Do the charges −1, −1.05 and 1.05 bind at masses 1, 1 and ∞?

In the 3D continuum (ħ = 1), three particles with masses 1, 1 and ∞ and charges −1, −1.05 and 1.05 have
H = p₁²/2 + p₂²/2 + 1.05/r₁₂ − 1.05/r₁₃ − 1.1025/r₂₃.
E is the bottom of the spectrum, with particle 3 fixed, with no exchange symmetry imposed.

Final and intermediate bounds are rounded outwards (lower ones down, upper ones up), with their coefficients rounded in the safe direction. Percentages come from the printed numbers.

1. The threshold. The atom 13 has reduced mass 1 and energy −0.55125 and the atom 23 has reduced mass 1 and energy −0.607753125, so binding means E < −0.607753125.

2. One exponential. Any state's mean energy bounds E from above. Put r₁₂ = x + y, r₁₃ = x + z, r₂₃ = y + z, with volume r₁₂r₁₃r₂₃ dx dy dz. For the weight exp(−αx − βy − γz), let Π = αβγ. In units of 1/Π³, the overlap (the integral of 1) is 2(α + β + γ)(αβ + αγ + βγ) − 4Π, and the integral of 1/r₁₂ is 2α²β² + (α + β + γ)Π. By parts, ψ = e^(−F) has ⟨p²⟩ = ⟨∇²F⟩/2. Between two exponentials with exponents a, b and a′, b′ at a particle, its p² gives (a + b)(a′ + b′) − (ab′ + a′b)(1 − cos θ), with θ the angle there, and the integral of 1 − cos θ₁ is 4α²(β + γ). Take ψ = exp(−r₁₃/2 − 6r₂₃).
ψ² has (α, β, γ) = (1, 12, 13), Π = 156 and overlap 2·26·181 − 4·156 = 8788. 1/r₁₂ gives 2·12² + 4056 = 4344, 1/r₁₃ gives 2·13² + 4056 = 4394 and 1/r₂₃ gives 2·156² + 4056 = 52728.
Then p₁² gives (1/2)·4394 = 2197 and p₂² gives 6·52728 = 316368. The kinetic energy is (1/2)·2197 + (1/2)·316368 = 318565/2 and the net attraction is −1.05·4344 + 1.05·4394 + 1.1025·52728 = 58185.12.
Multiplying the exponents by λ gives ⟨H⟩ ≤ 18.125λ² − 6.6209λ. At λ ≈ 0.1826, E ≤ −6.6209²/(4·18.125) ≤ −0.6046. That is 0.52% above −0.607753125.

3. Two exponentials. Take ψ = φ + χ/2, with φ = exp(2r₁₂ − 9r₁₃ − 6r₂₃) and χ = exp(r₁₂ − 3r₁₃ − 9r₂₃).
φ² has (α, β, γ) = (14, 8, 30), Π = 3360 and overlap 2·52·772 − 4·3360 = 66848. 1/r₁₂ gives 2·112² + 174720 = 199808, 1/r₁₃ gives 2·420² + 174720 = 527520 and 1/r₂₃ gives 2·240² + 174720 = 289920.
Then p₁² gives −2·199808 + 9·527520 = 4348064 and p₂² gives −2·199808 + 6·289920 = 1339904. The kinetic energy is (1/2)·4348064 + (1/2)·1339904 = 2843984 and the net attraction is −1.05·199808 + 1.05·527520 + 1.1025·289920 = 663734.4.
φχ has (α, β, γ) = (9, 12, 27), Π = 2916 and overlap 2·48·675 − 4·2916 = 53136. 1/r₁₂ gives 2·108² + 139968 = 163296, 1/r₁₃ gives 2·243² + 139968 = 258066 and 1/r₂₃ gives 2·324² + 139968 = 349920. The three 1 − cos θ give 12636, 20736 and 61236.
Then p₁² gives 14·53136 + 15·12636 = 933444 and p₂² gives 32·53136 + 24·20736 = 2198016. The kinetic energy is (1/2)·933444 + (1/2)·2198016 = 1565730 and the net attraction is −1.05·163296 + 1.05·258066 + 1.1025·349920 = 485295.3.
χ² has (α, β, γ) = (4, 16, 24), Π = 1536 and overlap 2·44·544 − 4·1536 = 41728. 1/r₁₂ gives 2·64² + 67584 = 75776, 1/r₁₃ gives 2·96² + 67584 = 86016 and 1/r₂₃ gives 2·384² + 67584 = 362496.
Then p₁² gives −75776 + 3·86016 = 182272 and p₂² gives −75776 + 9·362496 = 3186688. The kinetic energy is (1/2)·182272 + (1/2)·3186688 = 1684480 and the net attraction is −1.05·75776 + 1.05·86016 + 1.1025·362496 = 410403.84.
Relative to φ², the other two have the weights (280/243)³ ≈ 1.529873 and (1/4)·(35/16)³ ≈ 2.616882. The sums are about 257337 for the norm, 9647440 for the kinetic energy and 2480150 for the attraction.
Multiplying the exponents by λ gives ⟨H⟩ ≤ 37.490λ² − 9.6377λ. At λ ≈ 0.1285, E ≤ −9.6377²/(4·37.490) ≤ −0.6194.

4. Bazley's lower bound. Without 1.05/r₁₂ the ground state is exp(−1.05r₁₃ − 1.1025r₂₃), at −0.55125 − 0.607753125 = −1.159003125, and the next level is 0.4134375 higher. The bare ground state has ⟨r₁₂⟩ = 3/2.1 + 3/2.205 − (3·1.05² + 7·1.05·1.1025 + 3·1.1025²)/(2·2.1525³) ≤ 2.035, so by Cauchy–Schwarz 1.05/r₁₂ is at least 1.05/2.035 times its projector. That lifts this one state and leaves the next level where it is.
E ≥ −1.159003125 + min(1.05/2.035, 0.4134375) ≥ −0.7456.

Result: −0.7456 ≤ E ≤ −0.6194. The system is bound by at least 0.6194 − 0.607753125 ≥ 0.0116, or about 1.9% of the atom's binding energy, which step 2's state missed. A large basis gives −0.6241 (uncertified), so the proof finds about 71% of the binding.
Step 3's state has ⟨1/r₁₂⟩ ≤ 0.324, ⟨1/r₁₃⟩ ≈ 0.573 and ⟨1/r₂₃⟩ ≈ 0.886. So it stays below −0.607753125 while the coefficient of 1/r₁₂ is under 1.05 + 0.0116/0.324 ≥ 1.085.

Second case. Three particles with masses 1, 1 and ∞ and charges −1, −1.1 and 1.05 have
H = p₁²/2 + p₂²/2 + 1.1/r₁₂ − 1.05/r₁₃ − 1.155/r₂₃.

1. The threshold. The atom 13 has reduced mass 1 and energy −0.55125 and the atom 23 has reduced mass 1 and energy −0.6670125, so binding means E < −0.6670125. Far away, particle 1 feels 1/(20r), so any binding has to come from short distances.

2. One exponential. Take ψ = exp(−r₁₃/2 − 13r₂₃/2).
ψ² has (α, β, γ) = (1, 13, 14), Π = 182 and overlap 2·28·209 − 4·182 = 10976. 1/r₁₂ gives 2·13² + 5096 = 5434, 1/r₁₃ gives 2·14² + 5096 = 5488 and 1/r₂₃ gives 2·182² + 5096 = 71344.
Then p₁² gives (1/2)·5488 = 2744 and p₂² gives (13/2)·71344 = 463736. The kinetic energy is (1/2)·2744 + (1/2)·463736 = 233240 and the net attraction is −1.1·5434 + 1.05·5488 + 1.155·71344 = 82187.32.
Multiplying the exponents by λ gives ⟨H⟩ ≤ 21.25λ² − 7.4879λ. At λ ≈ 0.1762, E ≤ −7.4879²/(4·21.25) ≤ −0.6596. That is 1.1% above −0.6670125.

3. Two exponentials. Take ψ = φ + χ/2, with φ = exp(2r₁₂ − 8r₁₃ − 6r₂₃) and χ = exp(−r₁₃ − 8r₂₃).
φ² has (α, β, γ) = (12, 8, 28), Π = 2688 and overlap 2·48·656 − 4·2688 = 52224. 1/r₁₂ gives 2·96² + 129024 = 147456, 1/r₁₃ gives 2·336² + 129024 = 354816 and 1/r₂₃ gives 2·224² + 129024 = 229376.
Then p₁² gives −2·147456 + 8·354816 = 2543616 and p₂² gives −2·147456 + 6·229376 = 1081344. The kinetic energy is (1/2)·2543616 + (1/2)·1081344 = 1812480 and the net attraction is −1.1·147456 + 1.05·354816 + 1.155·229376 = 475284.48.
φχ has (α, β, γ) = (7, 12, 23), Π = 1932 and overlap 2·42·521 − 4·1932 = 36036. 1/r₁₂ gives 2·84² + 81144 = 95256, 1/r₁₃ gives 2·161² + 81144 = 132986 and 1/r₂₃ gives 2·276² + 81144 = 233496. The three 1 − cos θ give 6860, 17280 and 40204.
Then p₁² gives 6·36036 + 2·6860 = 229936 and p₂² gives 32·36036 + 16·17280 = 1429632. The kinetic energy is (1/2)·229936 + (1/2)·1429632 = 829784 and the net attraction is −1.1·95256 + 1.05·132986 + 1.155·233496 = 304541.58.
χ² has (α, β, γ) = (2, 16, 18), Π = 576 and overlap 2·36·356 − 4·576 = 23328. 1/r₁₂ gives 2·32² + 20736 = 22784, 1/r₁₃ gives 2·36² + 20736 = 23328 and 1/r₂₃ gives 2·288² + 20736 = 186624.
Then p₁² gives 23328 and p₂² gives 8·186624 = 1492992. The kinetic energy is (1/2)·23328 + (1/2)·1492992 = 758160 and the net attraction is −1.1·22784 + 1.05·23328 + 1.155·186624 = 214982.72.
Relative to φ², the other two have the weights (32/23)³ ≈ 2.693186 and (1/4)·(14/3)³ = 686/27. The sums are about 741980 for the norm, 23310100 for the kinetic energy and 6757630 for the attraction.
Multiplying the exponents by λ gives ⟨H⟩ ≤ 31.417λ² − 9.1075λ. At λ ≈ 0.1449, E ≤ −9.1075²/(4·31.417) ≤ −0.6600.

4. Bazley's lower bound. Without 1.1/r₁₂ the ground state is exp(−1.05r₁₃ − 1.155r₂₃), at −0.55125 − 0.6670125 = −1.2182625, and the next level is 0.4134375 higher. The bare ground state has ⟨r₁₂⟩ = 3/2.1 + 3/2.31 − (3·1.05² + 7·1.05·1.155 + 3·1.155²)/(2·2.205³) ≤ 1.991, so by Cauchy–Schwarz 1.1/r₁₂ is at least 1.1/1.991 times its projector.
E ≥ −1.2182625 + min(1.1/1.991, 0.4134375) ≥ −0.8049.

Result: −0.8049 ≤ E ≤ −0.6670125, the threshold itself. The trial states reach only −0.6600, so they fail to prove binding. Their failure doesn't prove its absence.